Bounds on the lowest ²B₂ and ⁴B₂ levels of HeH₃²⁺ (T shape, R = 1.5 bohr)

Three electrons move in the continuum around fixed nuclei: H(1), H(2) and H(3) are each a distance R from He, with H(1) and H(2) opposite and H(3) at right angles to them, where R = 1.5. In atomic units Ĥ = h₁ + h₂ + h₃ + 1/r₁₂ + 1/r₁₃ + 1/r₂₃, with h = −∇²/2 − 2/r_He − 1/r_H(1) − 1/r_H(2) − 1/r_H(3). Energies omit the nuclear repulsion, 3·2/1.5 + 2·1/2.121 + 1/3 ≈ 5.276. The point group is C2v, with He at (0, 0, −0.30), H(1) at (0, 1.50, −0.30), H(2) at (0, −1.50, −0.30) and H(3) at (0, 0, 1.20). In each of the sectors ²B₂ (transforming like y) and ⁴B₂, the levels are E₀ ≤ E₁ ≤ …, with each multiplet counted once. Enclose E₀.

Bounds are rounded outwards (lower ones and ρ down, upper ones up). Percentage gaps come from the printed numbers.

The simplest bound unites the centres. With the hydrogen-like g_A = −∇²/2 − 5/r_A, h = (2/5)g_He + (1/5)g_H(1) + (1/5)g_H(2) + (1/5)g_H(3), so dropping the repulsion and filling each g's shells gives at least −28.125 for doublets (1s² 2s) and −18.75 for quartets (1s 2s 2p). The states of h below −0.57 are counted by the eigenvalues above 1 of its Birman–Schwinger kernel. Expanding that in 2024 Sturmians, with a bound on the rest, shows that eigenvalue number 31 is at most 0.976, so there are only 30: 13×a₁ + 7×b₂ + 7×b₁ + 3×a₂. Gaussian orbitals |i⟩ approximate those, and 3×b₂ + 6×a₁ + 3×b₁ + a₂ more allow for correlation. Bounds on their residuals prove h ≥ Σ eᵢ|i⟩⟨i| − 0.57(1 − P), where P projects on all 43. These are the main ones used below, with their radius about the centre of charge, their mean inverse distance from each kind of centre (which shows where they sit) and their e:

orbital | √⟨r²⟩ | ⟨1/r_He⟩ | ⟨1/r_H(1)⟩ | ⟨1/r_H(3)⟩ | e
1a₁ | 0.877 | 1.99 | 0.68 | 0.72 | −4.023
1b₂ | 1.66 | 0.74 | 0.87 | 0.53 | −2.454
2a₁ | 1.55 | 0.83 | 0.50 | 1.24 | −2.368
3a₁ | 2.01 | 0.80 | 0.78 | 0.47 | −1.979
1b₁ | 1.8 | 0.73 | 0.52 | 0.56 | −1.935
4a₁ | 2.3 | 0.58 | 0.53 | 0.49 | −1.485
2b₂ | 2.5 | 0.48 | 0.48 | 0.52 | −1.342
1a₂ | 2.6 | 0.46 | 0.46 | 0.40 | −1.258
3b₂ | 3.3 | 0.43 | 0.42 | 0.34 | −1.151
4b₂ | 3.4 | 0.36 | 0.41 | 0.34 | −0.858

Without repulsion a configuration has its bare energy, the sum of its e. Bazley's projection restores part of the repulsion: by Cauchy–Schwarz, 1/r₁₂ is at least the operator that is (Q r₁₂ Q)⁻¹ on a set Q of orbital pairs and 0 elsewhere. One use of it is to split Ĥ into pairs, as half the sum of hᵢ + hⱼ + 2/rᵢⱼ. Each term is then above −5.348 (³B₂) as a triplet and −6.097 (¹A₁) as a singlet. That gives (3/4)(−5.348 − 6.097) ≥ −8.584 for doublets, which have on average 3/2 pairs of each kind, and (3/2)(−5.348) ≥ −8.022 for quartets, whose three pairs are all triplets. With the three projected repulsions kept together, a state with an electron outside P is only known to lie above the other two electrons' bound plus that electron's −0.57. That is a ceiling on the bounds, at −6.988 − 0.57 = −7.558 for doublets and −5.890 − 0.57 = −6.460 for quartets. With all pairs in Q, the sectors with the lowest bounds are:

sector | lowest configuration | bare | configurations | E₀ ≥
²B₂ | (1a₁)² 1b₂ | −4.023 − 4.023 − 2.454 = −10.500 | 6620 | −8.273
²A₁ | (1a₁)² 2a₁ | −4.023 − 4.023 − 2.368 = −10.414 | 7184 | −8.168
²B₁ | (1a₁)² 1b₁ | −4.023 − 4.023 − 1.935 = −9.981 | 6620 | −7.833
²A₂ | (1a₁)² 1a₂ | −4.023 − 4.023 − 1.258 = −9.304 | 6064 | ceiling
⁴B₂ | 1a₁ 1b₂ 2a₁ | −4.023 − 2.454 − 2.368 = −8.845 | 3100 | −7.215
⁴A₁ | 1a₁ 2a₁ 3a₁ | −4.023 − 2.368 − 1.979 = −8.370 | 3193 | −6.847
⁴A₂ | 1a₁ 1b₂ 1b₁ | −4.023 − 2.454 − 1.935 = −8.412 | 2948 | −6.827
⁴B₁ | 1a₁ 2a₁ 1b₁ | −4.023 − 2.368 − 1.935 = −8.326 | 3100 | −6.732

The next bare energies in ²B₂ are (1a₁)² 2b₂ at −9.388, (1a₁)² 3b₂ at −9.197 and (1a₁)² 4b₂ at −8.904. The next bare energies in ⁴B₂ are 1a₁ 1b₂ 3a₁ at −8.456, 1a₁ 1b₂ 4a₁ at −7.962 and 1a₁ 2a₁ 2b₂ at −7.733. With Q limited to pairs of the lowest orbitals (78 s in all), the ceiling and the first two levels' bounds are:

orbitals | ²B₂ ceiling | E₀ ≥ | E₁ ≥ | ⁴B₂ ceiling | E₀ ≥ | E₁ ≥
2 | −7.687 | −8.460 | −8.451 | −6.962 | −8.311 | −7.922
3 | −7.672 | −8.445 | −8.440 | −6.573 | −7.921 | −7.427
4 | −7.643 | −8.416 | −8.404 | −6.529 | −7.413 | −7.302
6 | −7.636 | −8.409 | −8.395 | −6.497 | −7.298 | −7.184
9 | −7.635 | −8.389 | −8.217 | −6.495 | −7.286 | −7.072
13 | −7.628 | −8.371 | −7.917 | −6.484 | −7.268 | −7.034
30 | −7.617 | −8.354 | ceiling | −6.479 | −7.256 | −7.018
36 | −7.612 | −8.341 | ceiling | −6.476 | −7.245 | −7.009
43 | −7.558 | −8.273 | ceiling | −6.460 | −7.215 | −6.974

For a normalized ψ of K symmetrized correlated Gaussians, λ = ⟨Ĥ⟩ is an upper bound and r = (Ĥ − λ)ψ is the residual. If λ < ρ ≤ E₁, then (Ĥ − E₀)(Ĥ − ρ) ≥ 0, which gives Temple's E₀ ≥ λ − ‖r‖²/(ρ − λ). Even with half its kinetic energy, h is certified to stay above −6.4. So with T the electrons' kinetic energy and any s > 0, Ĥ + c ≥ (T + s)/2 for c = 19.2 + s/2. Dividing the product by Ĥ + c discounts the residual's short wavelengths, and gives the weighted bound E₀ ≥ λ − μ(ρ + c)/(ρ − λ) for a certified μ ≥ 2⟨r|(T + s)⁻¹|r⟩. Both norms are rounded up far enough to cover the rounding of λ.

²B₂ has ρ = −7.558, s = 5 and c = 21.7:

K | λ | ‖r‖² | μ | Temple's bound | weighted bound | seconds
2 | −7.992 | 7.25 | 0.250 | −24.7 | −16.139 | 0.2
4 | −8.096 | 5.23 | 0.130 | −17.82 | −11.514 | 0.5
8 | −8.151 | 4.88 | 0.0779 | −16.39 | −10.009 | 1.1
16 | −8.181 | 2.54 | 0.0310 | −12.26 | −8.885 | 2.7
32 | −8.195 | 2.21 | 0.0128 | −11.67 | −8.480 | 8.6
64 | −8.2004 | 1.13 | 0.00422 | −9.96 | −8.2934 | 29
128 | −8.2020 | 0.603 | 0.00114 | −9.139 | −8.2271 | 120

In the last row ρ − λ = 0.6440, so the weighted bound subtracts 0.00114·14.142/0.6440 ≤ 0.0251.

⁴B₂ has ρ = −6.974, s = 5 and c = 21.7:

K | λ | ‖r‖² | μ | Temple's bound | weighted bound | seconds
2 | −6.939 | 5.93 | 0.254 | no bound | no bound | 0.2
4 | −7.039 | 5.60 | 0.178 | −93.2 | −47.366 | 0.5
8 | −7.130 | 3.91 | 0.0815 | −32.2 | −14.824 | 1.2
16 | −7.168 | 2.88 | 0.0388 | −22.1 | −10.114 | 3.0
32 | −7.184 | 1.73 | 0.0152 | −15.43 | −8.250 | 10
64 | −7.190 | 1.03 | 0.00484 | −11.96 | −7.520 | 33
128 | −7.1928 | 0.538 | 0.00127 | −9.66 | −7.2783 | 120

In the last row ρ − λ = 0.2188, so the weighted bound subtracts 0.00127·14.726/0.2188 ≤ 0.0855.

Here are the lower bounds together. In brackets is each one's gap to the best upper bound, relative to the ionization energy (the ion's ground energy, from a separate trial function, less this level's upper bound: −6.931 + 8.202 = 1.271 for ²B₂) and the mean electron repulsion (1.531 for ⁴B₂).

method | ²B₂ | ⁴B₂
united centres | −28.125 (1568%) | −18.75 (755%)
bare | −10.500 (181%) | −8.845 (108%)
pairs | −8.584 (30%) | −8.022 (54%)
Bazley, 43 orbitals | −8.273 (5.6%) | −7.215 (1.5%)
Temple | −9.139 (74%) | −9.66 (161%)
weighted | −8.2271 (2.0%) | −7.2783 (5.6%)
E₀ ∈ | [−8.2271, −8.2020] | [−7.215, −7.1928]

⁴B₂ − ²B₂ is in [0.9870, 1.0343], and the first row whose bound on ⁴B₂ proves that order is "pairs". Adding at least 5.276 for the centres puts ²B₂ above −2.952, at least 0.395 above separated ground-state He + H + H⁺ + H⁺ (at most −(2 − 5/16)² − 1/2 ≤ −3.347, by a screened 1s² trial function). Adding at least 5.276 for the centres puts ⁴B₂ above −1.939, at least 1.061 above separated ground-state He⁺ + H + H + H⁺ (−2 − 1/2 − 1/2 = −3). The lowest doublet is ²B₂, as the same methods give ²A₁ ≥ −8.168, ²B₁ ≥ −7.833 and at least −7.558 in every other sector. The lowest quartet is ⁴B₂, as the same methods give ⁴A₁ ≥ −6.847, ⁴A₂ ≥ −6.827 and ⁴B₁ ≥ −6.732. The last trial functions have these means, which are not bounds (Σ runs over the electrons or their pairs, and equivalent centres are averaged):

state | kinetic energy | r₁₂ | Σ1/rᵢⱼ | Σ1/r_He | Σ1/r_H(1) | Σ1/r_H(3)
²B₂ | 3.937 | 1.93 | 2.026 | 3.946 | 2.162 | 1.950
⁴B₂ | 4.088 | 2.27 | 1.531 | 3.260 | 1.987 | 2.317